Is there a complete gap above band 8 of a body-centred cubic lattice with space group Ia3̄d?

An atom in the infinite continuum has H = −∇² + V with

V = −2.5 [cos(2x + 2y) + cos(2x − 2y) + cyclic] + 6 (sin 3x sin 2y cos z − cos 3x sin y sin 2z + cyclic).

Lengths are in units of a/2π and energies of (2πħ/a)²/2m, for a cube of side a. Reciprocal vectors G = (h, j, l) have integer entries with h + j + l even, and |G|² = h² + j² + l². Bound Δ = min E₉(k) − max E₈(k), over the whole Brillouin zone of the primitive cell. “+ cyclic” adds the two images, under x → y → z → x, of all the terms before it in its sum.

Bounds are rounded outwards (lower ones down, upper ones up), and squared distances are rounded up. Percentages and bounds on Δ come from the printed numbers, unless marked “before rounding” or “by slope”.

Term by term V ≥ −(2.5×6 + 6×6) = −51, and subdividing the cell proves V ≥ v = −15.1. Treated as separate oscillators (uncertified), the wells give Δ ≈ 5.7.

well at (in units of π) | per primitive cell | V | curvatures κ | quanta √(2κ) | lowest level
(0, 0, 0) | 8 | −15.0 | 16.0, 16.0, 88.0 | 5.66, 5.66, 13.3 | −2.7
(0.15, 0.65, 1/4) | 24 | −9.8 | 20.5, 37.7, 89.4 | 6.40, 8.68, 13.4 | 4.4

Symmetry and time reversal leave 1/48 of the zone, a tetrahedron with corners Γ = (0, 0, 0), N = (1/2, 1/2, 0), P = (1/2, 1/2, 1/2) and H = (1, 0, 0), where |k|² ≤ 1. Plane waves up to a cutoff give upper bounds. On the rest H(k) ≥ d(G) = (|G| − |k|max)² − 15.1. If every d exceeds 0.8, subtracting Σ V|G⟩⟨G|V/(d − 0.8) over them (Schur) gives a lower matrix, whose levels below 0.8 are lower bounds at every k. Where a coarse search puts the edges, the two matrices give:

G² up to | waves | least d | E₈ at Γ | E₉ at Γ
4 | 19 | (√6 − 1.00)² − 15.1 ≈ −13.0 | ≤ 0.76, no lower bound | ≤ 3.26, no lower bound
10 | 79 | (√12 − 1.00)² − 15.1 ≈ −9.0 | ≤ −0.99, no lower bound | ≤ 1.04, no lower bound
16 | 141 | (√18 − 1.00)² − 15.1 ≈ −4.6 | ≤ −2.55, no lower bound | ≤ 0.33, no lower bound
26 | 321 | (√30 − 1.00)² − 15.1 ≈ 4.9 | [−4.21, −3.27] | [−1.38, −0.03]
34 | 429 | (√36 − 1.00)² − 15.1 ≈ 9.9 | [−3.69, −3.35] | [−0.34, −0.17]

With 429 waves, the symmetry points and corners show that Δ ≤ −0.17 + 3.69 = 3.52:

k | levels for V = 0 | lower bands, roughly | E₈ | E₉
Γ | 0, 2 (×12) | −4.2, −3.8, −3.8, −3.8, −3.7, −3.7, −3.7 | [−3.69, −3.35] | [−0.34, −0.17]
N | 1/2 (×2), 3/2 (×4), 5/2 (×4) | −4.0, −3.9, −3.7, −3.7, −3.7, −3.7, −3.5 | [−3.73, −3.50] | [−0.12, 0.14]
P | 3/4 (×4), 11/4 (×12) | −3.9, −3.9, −3.9, −3.8, −3.6, −3.6, −3.6 | [−3.74, −3.52] | [−0.04, 0.30]
H | 1 (×6), 3 (×8) | −3.8, −3.8, −3.8, −3.8, −3.7, −3.7, −3.6 | [−3.85, −3.63] | [0.20, 0.57]

In between, use that H(k) − |k|² is affine in k. Cut the domain into eight cells and freeze the eight lowest states of each centre. Their top Ritz value is at least E₈ and convex in k, so the corners prove E₈ ≤ −3.31:

corners (worst 6 cells) | top Ritz value there
(1/2, 0, 0), N, (3/4, 1/4, 1/4), H | −3.38, −3.31, −3.52, −3.47
(1/2, 0, 0), N, P, (3/4, 1/4, 1/4) | −3.31, −3.41, −3.36, −3.51
Γ, (1/4, 1/4, 0), (1/8, 1/8, 1/8), (1/4, 0, 0) | −3.31, −3.36, −3.36, −3.35
(1/8, 1/8, 1/8), (1/4, 1/4, 0), (1/4, 1/4, 1/4), (1/4, 0, 0) | −3.36, −3.38, −3.38, −3.33
(1/4, 1/4, 0), N, (1/4, 1/4, 1/4), (1/2, 0, 0) | −3.38, −3.41, −3.35, −3.34
(1/4, 0, 0), (1/4, 1/4, 0), (1/4, 1/4, 1/4), (1/2, 0, 0) | −3.35, −3.37, −3.35, −3.38

For E₉, cut the domain afresh, and in each cell add to the lower matrix a large multiple of the projector on the centre's eight lowest states. That has rank eight, so the least eigenvalue μ is still at most E₉. For any point c, μ − |k − c|² is concave in k, so its least value at the corners bounds the whole cell. With rounded entries this gives E₉ ≥ −0.35:

corners (worst 6 cells) | μ there | c | squared distance to c | least difference
(1/2, 0, 0), N, P, H | −0.21, −0.21, −0.23, 0.06 | (0.5, 0.26, 0.26) | 0.14, 0.13, 0.12, 0.39 | −0.35
Γ, (1/8, 1/8, 0), (1/8, 1/8, 1/8), (1/8, 0, 0) | −0.35, −0.31, −0.30, −0.33 | Γ | 0, 0.04, 0.05, 0.02 | −0.35
(1/4, 1/4, 1/4), N, P, (1/2, 0, 0) | −0.23, −0.16, −0.13, −0.27 | (0.5, 0.18, 0.18) | 0.08, 0.14, 0.21, 0.07 | −0.34
(1/8, 0, 0), (1/8, 1/8, 0), (1/8, 1/8, 1/8), (1/4, 0, 0) | −0.33, −0.31, −0.30, −0.30 | (0.12, 0, 0) | 0.01, 0.02, 0.04, 0.02 | −0.34
(1/8, 1/8, 0), (1/4, 1/4, 0), (1/8, 1/8, 1/8), (1/4, 0, 0) | −0.31, −0.24, −0.31, −0.31 | (0.19, 0.06, 0.06) | 0.02, 0.05, 0.02, 0.02 | −0.33
(1/8, 1/8, 1/8), (1/4, 1/4, 0), (1/4, 1/4, 1/4), (1/4, 0, 0) | −0.30, −0.25, −0.21, −0.32 | (0.21, 0.04, 0.04) | 0.03, 0.05, 0.09, 0.01 | −0.33

Conversely, E₈ ≥ −3.69 at Γ and E₉ ≤ −0.17 there too, so Δ ≤ 3.52. The slack is the distance to that, as a share of its size. Now bisect the worst cell repeatedly, each half keeping its parent's bound if that is better. Here the corner values and distances aren't rounded. For comparison, the last column uses only that √(E + 15.1) has slope at most 1 in k, with at least as many cells.

cells | max E₈ ≤ | min E₉ ≥ | Δ ≥ | slack | time | Δ ≥, by slope
1 + 1 | −2.95 | −0.67 | 2.28 | 35% | 0.2 s | −4.99
8 + 8 | −3.31 | −0.35 | 2.96 | 16% | 2.1 s | −1.05

So 2.96 ≤ Δ ≤ 3.52, and the gap is complete. Before rounding, the cutoff's uncertainty in the two levels behind the upper bound makes up 89% of this interval. The cells that could still hold the edges are too spread out to locate them.

The same proof at other depths gives:

V scaled by | max E₈ | min E₉ | Δ
0.25 | [2.22, 2.26] | [2.05, 2.07] | [−0.21, −0.15]
0.5 | [0.70, 0.81] | [1.61, 1.67] | [0.80, 0.97]
0.75 | [−1.32, −1.21] | [0.82, 0.88] | [2.03, 2.20]
1 | [−3.69, −3.31] | [−0.35, −0.17] | [2.96, 3.52]

The gap opens between 0.25 and 0.5 times this depth.